Four estimates tested against bounds for the transverse-field Ising model on two triangles that share a side

The bonds ⟨ij⟩ are 1–2, 1–3, 2–3, 2–4, 3–4. With Pauli matrices, H = Σ J ZᵢZⱼ − Σ h Xᵢ. On which side of the lowest eigenvalue E₀ do the usual estimates from three moments of a state φ fall?
  (a) J = −1; h = 1; φ is spread over all configurations
  (b) J = −2 on 2–3 and −1 elsewhere; h = 1 on sites 1, 4 and 2 elsewhere; φ is built from a configuration of lowest energy

Bounds are rounded outwards (lower ones down, upper ones up), while estimates and Ritz values are rounded to the nearest. Percentages come from the rounded numbers as printed.

(a) No off-diagonal element is positive, so by Perron–Frobenius some ground state is nonnegative and has every symmetry. Up to the site permutations (1 4) and (2 3), and flipping all spins, the amplitudes (with their weights) are ψ₁ on ↑↑↑↑ (2), ψ₂ on ↓↑↑↑ (4), ψ₃ on ↑↓↑↑ (4), ψ₄ on ↓↓↑↑ (4), ψ₅ on ↓↑↑↓ (2). The weight w counts the configurations that share an amplitude. H is symmetric for the squared norm Σ wψ², and ⟨H⟩ = Σ wψ(Hψ)/Σ wψ². On the amplitudes, H acts as
  (Hψ)₁ = −5ψ₁ − 2ψ₂ − 2ψ₃
  (Hψ)₂ = −ψ₁ − ψ₂ − 2ψ₄ − ψ₅
  (Hψ)₃ = −ψ₁ + ψ₃ − 2ψ₄ − ψ₅
  (Hψ)₄ = −2ψ₂ − 2ψ₃ + ψ₄
  (Hψ)₅ = −2ψ₂ − 2ψ₃ + 3ψ₅

φ = (1, 1, 1, 1, 1) has Hφ = (−9, −5, −3, −3, −1) and H²φ = (61, 21, 13, 13, 13). Its means of H, H² and H³ are −64/16, 336/16, −1856/16, so its energy is η = −4, with variance σ² = 5 and third central moment κ = 8. In the span of φ and Hφ, the Ritz values are η + y ± √(y² + σ²) with y = κ/(2σ²), here −16/5 ± √(16/25 + 5) ≈ −5.575, −0.825, and φ's squared overlap with the lower state is p = [1 + y/√(y² + σ²)]/2 ≈ 0.668.

For any positive ψ, the lowest level is a weighted average of the entry-by-entry ratios Hψ/ψ, as the overlap of ψ with that nonnegative ground state shows. So the least ratio is a lower bound (Barta), while ⟨H⟩ is an upper bound. ψ = (49, 14, 10, 7, 6) gives Hψ = (−293, −83, −59, −41, −30), with ratios of about −5.98, −5.93, −5.9, −5.86, −5. The least gives E₀ ≥ −293/49 ≥ −5.9796, and ⟨H⟩ = (−28714 − 4648 − 2360 − 1148 − 360)/(4802 + 784 + 400 + 196 + 72) ≤ −5.9529.

Hence −5.9796 ≤ E₀ ≤ −5.9529, a gap of 2.8% of the trial energy's depth below the best unsymmetrized configuration (at −5). Numerically (uncertified) E₀ ≈ −5.9547, so the lower bound has 93% of the slack.

Set against that enclosure, the estimates from φ (with the Ritz values and p unrounded) are
  Weinstein, η − σ: −6.236, below E₀
  Temple, η − σ²/(β − η) with the upper Ritz value for β: −5.575, above E₀
  Davidson, which multiplies the lower Ritz value's gain on η by 2 − p: −6.097, below E₀
  connected moments, η − σ⁴/κ: −7.125, below E₀
Temple's formula has returned the lower Ritz value, an upper bound: it needs a β that is at most the second level.

(b) Now
  (Hψ)₁ = −6ψ₁ − 2ψ₂ − 4ψ₃
  (Hψ)₂ = −ψ₁ − 2ψ₂ − 4ψ₄ − ψ₅
  (Hψ)₃ = −2ψ₁ + 2ψ₃ − 2ψ₄ − 2ψ₅
  (Hψ)₄ = −4ψ₂ − 2ψ₃ + 2ψ₄
  (Hψ)₅ = −2ψ₂ − 4ψ₃ + 2ψ₅

φ = (1, 0, 0, 0, 0) has Hφ = (−6, −1, −2, 0, 0) and H²φ = (46, 8, 8, 8, 10). Its means of H, H² and H³ are −12/2, 92/2, −648/2, so η = −6, with σ² = 10 and κ = 72. The Ritz values are −12/5 ± √(324/25 + 10) ≈ −7.192, 2.392, and p ≈ 0.876.

ψ = (35, 12, 10, 7, 7) gives Hψ = (−274, −94, −78, −54, −50), with ratios of about −7.83, −7.83, −7.8, −7.71, −7.14. The least gives E₀ ≥ −47/6 ≥ −7.8334, and ⟨H⟩ = (−19180 − 4512 − 3120 − 1512 − 700)/(2450 + 576 + 400 + 196 + 98) = −3628/465 ≤ −7.8021.

Hence −7.8334 ≤ E₀ ≤ −7.8021, a gap of 1.7% of the trial energy's depth below the best unsymmetrized configuration (at −6). Numerically E₀ ≈ −7.8036, so the lower bound has 95% of the slack.

Set against that enclosure, the estimates from φ (with the Ritz values and p unrounded) are
  Weinstein: −9.162, below E₀
  Temple: −7.192, above E₀
  Davidson: −7.340, above E₀
  connected moments: −7.389, above E₀